A particle in a polyiamond of 15 triangles

·· ▲A ·· ·· ·· ··
▲B ▼C ▲D ▼E ▲F ▼G
▼H ▲I ▼J ▲K ▼L ··
·· ▼M ·· ▼N ▲O ··

These equilateral triangles of side 1 are joined along their common edges. Bound the lowest eigenvalue λ₁ of the continuum −∇² with hard walls. How much must be known about the higher levels?

Bounds are rounded outwards (lower ones down, upper ones up), and the tabulated levels μ are rounded down and Ritz values up. Gaps come from the printed bounds.

The area is 15√3/4, so Faber–Krahn gives λ₁ ≥ 2.797. Along the three lattice directions, chord lengths ℓ are at most (4, 3, 3) in D, J and K; (4, 3, 2) in C; (3, 3, 2) in E, F, I and L. Each chord costs at least π²/ℓ², |∇ψ|² is 2/3 of the three squared derivatives' sum, and no triangle, listed or not, has a smaller Σ1/ℓ² than the first, so λ₁ ≥ (2π²/3)(1/16 + 1/9 + 1/9) ≥ 1.873.

Crouzeix–Raviart functions are linear on each triangle and match only at edge midpoints. Their lowest level μ obeys μu = 16u − 4s, where s sums u over the other edges of an edge's two triangles. By Collatz–Wielandt, the largest s/u for any positive u on the 16 inner edges bounds μ from below:

edge | u | s | s/u ≤
AC | 34 | 40 + 69 = 109 | 3.206
BC | 40 | 34 + 26 + 69 = 129 | 3.225
BH | 26 | 40 + 44 = 84 | 3.231
CD | 69 | 34 + 40 + 60 + 89 = 223 | 3.232
DE | 60 | 69 + 89 + 36 = 194 | 3.234
DJ | 89 | 69 + 60 + 78 + 81 = 288 | 3.236
EF | 36 | 60 + 22 + 34 = 116 | 3.223
FG | 22 | 36 + 34 = 70 | 3.182
FL | 34 | 36 + 22 + 50 = 108 | 3.177
HI | 44 | 26 + 78 + 38 = 142 | 3.228
IJ | 78 | 89 + 44 + 38 + 81 = 252 | 3.231
IM | 38 | 44 + 78 = 122 | 3.211
JK | 81 | 89 + 78 + 50 + 45 = 262 | 3.235
KL | 50 | 34 + 81 + 45 = 160 | 3.200
KN | 45 | 81 + 50 + 14 = 145 | 3.223
NO | 14 | 45 | 3.215

So μ ≥ 16 − 4×288/89 = 272/89, from DJ. Liu's bound 1/λ₁ ≤ 1/μ + (0.1893h)² allows for what such functions miss on triangles of side h. With h = 1 it gives λ₁ ≥ 2.754. From above, take a continuous piecewise linear ψ with these values on the lattice with h = 1/2, where dots lie on the wall:

         ·
       ·   ·
     ·   5   ·   ·   ·   ·   ·
   ·   9  13  12   9   4   ·
 ·   7  15  18  15   8   ·
   ·   9  13  13   9   ·
     ·   5   ·   5   ·
       ·   ·   ·   1   ·
         ·       ·   ·   ·

With Σψ² = 1954 and Σψψ′ = 4445 over neighbouring pairs, λ₁ ≤ 32(5862 − 4445)/(5862 + 4445) ≤ 4.400. On finer meshes, the same two methods give:

h | edges | μ | lower | upper | gap/upper | time
1/2 | 77 | 3.587 | 3.475 | 4.394 | 21% | 6 ms
1/4 | 334 | 3.7739 | 3.742 | 4.048 | 7.6% | 10 ms
1/8 | 1388 | 3.8439 | 3.835 | 3.944 | 2.8% | 20 ms
1/16 | 5656 | 3.8707 | 3.868 | 3.909 | 1.0% | 0.2 s (also bounding λ₂ to λ₅)

The finest mesh also proves λ₂ ≥ ρ = 7.78. For a normalized trial state u of energy Λ < ρ and a field σ with div σ = −Λu, let η² = ∫|σ − ∇u|². Lehmann–Goerisch gives 1/λ₁ ≤ 1/Λ + ρη²/(Λ²(ρ − Λ)).

degree | triangles | η² | lower | upper Λ | gap/upper | time
2 | 60 | 0.068 | 3.80 | 3.94 | 3.6% | 7 ms
4 | 60 | 0.017 | 3.865 | 3.899 | 0.87% | 10 ms
2 | 120, graded | 0.012 | 3.875 | 3.8994 | 0.63% | 10 ms
4 | 180, graded | 8.1×10⁻⁵ | 3.88843 | 3.888601 | 0.0044% | 20 ms

Keep degree 4 without grading, whose lowest Ritz values are 3.899, 7.803, 10.93 and 13.70. With n states, ρ must bound level n + 1 and exceed the n-th of these.

n | source of ρ | ρ | λ₁ ≥ | gap/3.899
1 | two equal discs (Krahn–Szegő) | 5.59 | 3.844 | 1.4%
1 | h = 1/2 | 6.98 | 3.861 | 0.97%
1 | h = 1/4 | 7.57 | 3.864 | 0.90%
1 | h = 1/16 | 7.78 | 3.865 | 0.87%
2 | h = 1/16 | 10.8 | 3.872 | 0.69%
4 | h = 1/16 | 14.8 | 3.876 | 0.59%